¹³⁸Ba in the g7/2–d5/2–d3/2–h11/2–s1/2 shell model with a surface delta force, spin 2

¹³⁸Ba is modelled as six protons outside an inert ¹³²Sn core, in the finite basis of the orbits 0g7/2, 1d5/2, 1d3/2, 0h11/2 and 2s1/2 at ε = 0, 1, 2.4, 2.8 and 3 MeV. They interact only through the surface delta force −4πA δ(Ω₁₂), with all radial integrals set to 1 and A = 0.12 MeV. Bound E, the lowest of the 3,995 levels with spin I = 2 and either parity.

Bounds are rounded outwards (lower ones down, upper ones up). Gaps come from the printed numbers, and each set of other percentages is rounded to sum to 100%, counting any unlisted rest.

Some diagonal elements of the interaction V, in MeV:
g7/2–g7/2, J = 0, 2, 4, 6: −0.48, −0.11, −0.06, −0.03
g7/2–d5/2, J = 1…6: 0, −0.03, 0, −0.06, 0, −0.17
g7/2–d3/2, J = 2…5: −0.25, 0, −0.08, 0
d5/2–d5/2, J = 0, 2, 4: −0.36, −0.08, −0.03
d5/2–d3/2, J = 1…4: 0, −0.04, 0, −0.14
d3/2–d3/2, J = 0, 2: −0.24, −0.05
Between J = 0 pairs in g7/2, d5/2, d3/2, h11/2, s1/2, V ≈ [−0.48, −0.42, −0.34, −0.59, −0.24; −0.42, −0.36, −0.29, −0.51, −0.21; −0.34, −0.29, −0.24, −0.42, −0.17; −0.59, −0.51, −0.42, −0.72, −0.29; −0.24, −0.21, −0.17, −0.29, −0.12].

Average over all determinants of (g7/2)⁶. Pair counts times means of the unrounded V are 15·(−0.0686) for g7/2–g7/2. With Σε = 0, this centroid, taken without regard to spin, is −1.03.

H is the sum over 15 pairs of V + (ε₁ + ε₂)/5, whose lowest eigenvalues are at least −1.357 (J = 0⁺), −0.466 (J = 2⁺), −0.187 (J = 4⁺) and −0.080 (J = 6⁺). So E ≥ 15·(−1.357) ≥ −20.36. By Yang's bound one pair state holds at most 6·28/(2·32) = 21/8 pairs, so filling the multiplets gives E ≥ (21/8)·(−1.357) + (99/8)·(−0.466) ≥ −9.33.

Minimizing ⟨H⟩ over two-body density matrices that obey necessary conditions gives a lower bound. Coupled to good angular momentum, the matrix has 160 entries, with ⟨I²⟩ = 6 (which fixes the spin only on average). D, Q and G require ⟨O†O⟩ ≥ 0 for O = aa, a†a† and a†a, and T1 and T2 require ⟨O†O + OO†⟩ ≥ 0 for a†a†a† and a†a†a, in blocks labelled by the rank and parity of O. Where a row's optimum clearly violates a block not yet imposed, one is named.
conditions | blocks, largest size | E ≥ | gap | violated eigenvalue | time
D | 17, 9 | −11.56 | 533% | G(1⁺): −0.96 | 60 ms
DQ | 34, 9 | −11.56 | 533% | G(1⁺): −0.96 | 0.1 s
DG | 37, 14 | −1.92 | 31% | T2(3/2⁺): −0.015 | 0.2 s
DQG | 54, 14 | −1.92 | 31% | T2(3/2⁺): −0.015 | 0.2 s
+T1 | 81, 37 | −1.92 | 31% | T2(3/2⁺): −0.015 | 1 s
+T2 | 112, 118 | −1.84 | 27% | – | 19 s
From above, diagonalization in the better parity sector (29,325 states, 3 s) gives −1.32. So −1.84 ≤ E ≤ −1.32 MeV, with the lower bound from the +T2 row, whose own certificate isn't printed. Gaps to that upper bound are shares of 1.92 MeV, the depth of V's lowest eigenvalue.

In the trial state, the DQG certificate's squares make up its gap of 0.60 MeV (G 96%, D 4%). Of its 20 G blocks, these matter most. Listed, from unrounded values, are the lowest eigenvalue at the DQ optimum, the MeV lost if the block is dropped, its squares' value in the trial state, and the main transitions in its leading square.
block | eigenvalue | loss | value | transitions
(1⁺) | −0.96 | 0.61 | 0.04 | 85% h11/2→h11/2, 4% d5/2→g7/2
(3⁺) | −0.80 | 0.22 | 0.22 | 85% h11/2→h11/2, 7% g7/2→g7/2
(5⁺) | −0.78 | 0.059 | 0.23 | 93% h11/2→h11/2, 5% g7/2→g7/2
(2⁻) | −0.66 | 0.047 | 0.01 | 99% h11/2→g7/2
(2⁺) | −0.76 | 0.021 | 0.02 | 27% d3/2→d5/2, 19% s1/2→d3/2, 14% s1/2→d5/2
(4⁺) | −0.76 | 0.0090 | 0.02 | 38% d3/2→d5/2, 31% d5/2→g7/2, 19% s1/2→g7/2
(3⁻) | −0.47 | 0.0062 | 0.003 | 62% h11/2→d5/2, 28% h11/2→g7/2, 10% d5/2→h11/2

The orbits' occupations (uncertified), and the number of pairs in the fullest J = 0 state:
optimum | g7/2 | d5/2 | d3/2 | h11/2 | s1/2 | pairs
DQ | 2.76 | 1.11 | 0.48 | 1.44 | 0.21 | 10.19
DQG | 5.59 | 0.27 | 0.04 | 0.08 | 0.01 | 1.60
+T1 | 5.59 | 0.27 | 0.04 | 0.08 | 0.01 | 1.60
+T2 | 5.62 | 0.26 | 0.04 | 0.08 | 0.01 | 1.54
diagonalization | 5.81 | 0.12 | 0.03 | 0.03 | 0.01 | 0.56

With ⟨H⟩ ≤ −1.32 added, the last rung proves that the lowest state has, on average, 4.35 to 6.00 nucleons in g7/2, 0.00 to 1.42 in d5/2, 0.00 to 0.43 in d3/2, 0.00 to 0.55 in h11/2 and 0.00 to 0.27 in s1/2.